Bottom of the lowest band, from local energies, in a tetragonal lattice with space group P4₂nm

A particle in the infinite continuum has H = −∇² + V, where

V = 1.5 C₁ + 2.5 C₂ − 4 C₃
C₁ = cos x cos z + cos y cos z
C₂ = cos x sin z + cos y sin z
C₃ = sin x sin y sin z

The coordinates are the phases bᵢ·r of the cell's reciprocal basis, so ∇² = ∂x² + ∂y² + 0.75∂z², with energies in units of ħ²b₁²/2m. Reciprocal vectors G = (h, j, l) have integer entries, and |G|² = h² + j² + 0.75l². Bound the least energy E₀, which is measured from V's mean.

Bounds are rounded outwards (lower ones down, upper ones up). Percentages come from the printed numbers.

Term by term V ≥ −(1.5×2 + 2.5×2 + 4×1) = −12, and subdividing the cell proves V ≥ v = −5.95. To improve on E₀ ≥ −5.95, write H = (∇ + ∇S)†·(∇ + ∇S) + ε, with S real and periodic. Here ε = V + ∇²S − |∇S|² is the local energy of exp(−S). The first term is nonnegative and annihilates exp(−S), so min ε ≤ E₀ ≤ max ε (Barta).

Build S from C₁, C₂ and C₃. Each symmetrized wave C below has −∇²C = tC, so its coefficient in ∇Cᵢ·∇Cⱼ is that in CᵢCⱼ times (tᵢ + tⱼ − t)/2.

wave | t | size at most
C₁ | 1.75 | 2
C₂ | 1.75 | 2
C₃ | 2.75 | 1
C₄ = cos x cos y | 2 | 1
C₅ = cos 2z | 3 | 1
C₆ = sin 2z | 3 | 1
C₇ = cos 2x + cos 2y | 4 | 2
C₈ = sin 2x sin y + sin x sin 2y | 5 | 2
C₉ = cos x cos y cos 2z | 5 | 1
C₁₀ = cos x cos y sin 2z | 5 | 1
C₁₁ = cos 2x cos 2z + cos 2y cos 2z | 7 | 2
C₁₂ = cos 2x sin 2z + cos 2y sin 2z | 7 | 2
C₁₃ = cos 2x cos 2y | 8 | 1
C₁₄ = sin 2x sin y cos 2z + sin x sin 2y cos 2z | 8 | 2
C₁₅ = sin 2x sin y sin 2z + sin x sin 2y sin 2z | 8 | 2
C₁₆ = cos 2x cos 2y cos 2z | 11 | 1

C₁² = 1/2 + C₄ + (1/2) C₅ + (1/4) C₇ + C₉ + (1/4) C₁₁, so |∇C₁|² = 7/8 + (3/4) C₄ + (1/8) C₅ − (1/16) C₇ − (3/4) C₉ − (7/16) C₁₁
C₁C₂ = (1/2) C₆ + C₁₀ + (1/4) C₁₂, so ∇C₁·∇C₂ = (1/8) C₆ − (3/4) C₁₀ − (7/16) C₁₂
C₁C₃ = (1/4) C₁₅, so ∇C₁·∇C₃ = −(7/16) C₁₅
C₂² = 1/2 + C₄ − (1/2) C₅ + (1/4) C₇ − C₉ − (1/4) C₁₁, so |∇C₂|² = 7/8 + (3/4) C₄ − (1/8) C₅ − (1/16) C₇ + (3/4) C₉ + (7/16) C₁₁
C₂C₃ = (1/4) C₈ − (1/4) C₁₄, so ∇C₂·∇C₃ = −(1/16) C₈ + (7/16) C₁₄
C₃² = 1/8 − (1/8) C₅ − (1/8) C₇ + (1/8) C₁₁ + (1/8) C₁₃ − (1/8) C₁₆, so |∇C₃|² = 11/32 − (5/32) C₅ − (3/32) C₇ − (3/32) C₁₁ − (5/32) C₁₃ + (11/32) C₁₆

For S = s₁C₁ + s₂C₂ + s₃C₃, ε has mean −0.875 s₁² − 0.875 s₂² − 0.34375 s₃², and its terms include C₁ times 1.5 − 1.75 s₁, C₂ times 2.5 − 1.75 s₂ and C₃ times −4 − 2.75 s₃.

The coefficients 6/7, 10/7 and −16/11 would make ∇²S cancel V. Tuned for a term-by-term estimate, S = 0.37 C₁ + 0.37 C₂ − 0.5 C₃ gives
ε = −0.3255125 + 0.8525 C₁ + 1.8525 C₂ − 2.625 C₃ − 0.20535 C₄ + 0.0390625 C₅ − 0.034225 C₆ + 0.04055 C₇ − 0.023125 C₈ + 0.20535 C₁₀ + 0.0234375 C₁₁ + 0.1197875 C₁₂ + 0.0390625 C₁₃ + 0.161875 C₁₄ − 0.161875 C₁₅ − 0.0859375 C₁₆.
The waves add up to at most 9.706 in size, so E₀ ≥ −10.04, which is no better than v.

Tuned for the true minimum, S = 0.41 C₁ + 0.71 C₂ − 0.77 C₃ gives
ε = −0.791984375 + 0.7825 C₁ + 1.2575 C₂ − 1.8825 C₃ − 0.50415 C₄ + 0.134640625 C₅ − 0.072775 C₆ + 0.097596875 C₇ − 0.0683375 C₈ − 0.252 C₉ + 0.43665 C₁₀ − 0.091415625 C₁₁ + 0.2547125 C₁₂ + 0.092640625 C₁₃ + 0.4783625 C₁₄ − 0.2762375 C₁₅ − 0.203809375 C₁₆.
At (0, 0, π), ε ≈ −3.08, and subdivision proves −3.18 ≤ ε ≤ 3.0 everywhere.

Since min ε is concave in S, it can be maximized numerically, and then proved by subdivision. The listed waves join S in order of their terms' sizes in the last ε above. The shortfall is measured from the upper end of −2.5764 ≤ E₀ ≤ −2.5763, which Ritz's method and a Schur complement give in 632 fully symmetric functions (the ground state is positive, so it has that symmetry).

waves in S | rounded coefficients of C₁, C₂, C₃ | E₀ ≥ | relative shortfall | time
C₁, C₂ and C₃ | 0.41, 0.72, −0.77 | −3.18 | 23% | 0.2 s
+ C₁₄, C₁₅ | 0.43, 0.72, −0.86 | −3.11 | 21% | 1.5 s
+ C₄, C₁₀, C₁₂ | 0.54, 0.87, −0.89 | −2.97 | 15% | 3.6 s
+ C₅, C₆, C₇, C₈, C₉, C₁₁, C₁₃, C₁₆ | 0.54, 0.93, −0.98 | −2.77 | 7.5% | 0.5 s
+ 16 more from the previous row's ε | 0.59, 1.0, −1.1 | −2.677 | 3.9% | 1.1 s

The dual of the first row minimizes the energy over densities subject only to the uncertainty relation ⟨−∇²⟩ ≥ (49/64) ⟨C₁⟩²/⟨7/8 + (3/4) C₄ + (1/8) C₅ − (1/16) C₇ − (3/4) C₉ − (7/16) C₁₁⟩ and those for other mixtures of C₁, C₂ and C₃. These means are uncertified:

mean of | relaxed density | ground state
C₁ | −0.56 | −0.56
C₂ | −1.0 | −1.0
C₃ | 0.20 | 0.15
−∇² | 1.1 | 1.5

Second-order perturbation theory gives −1.5²×(1/2)/1.75 − 2.5²×(1/2)/1.75 − 4²×(1/8)/2.75 ≈ −3.1558, which is provably too low, by about 22% of |E₀|.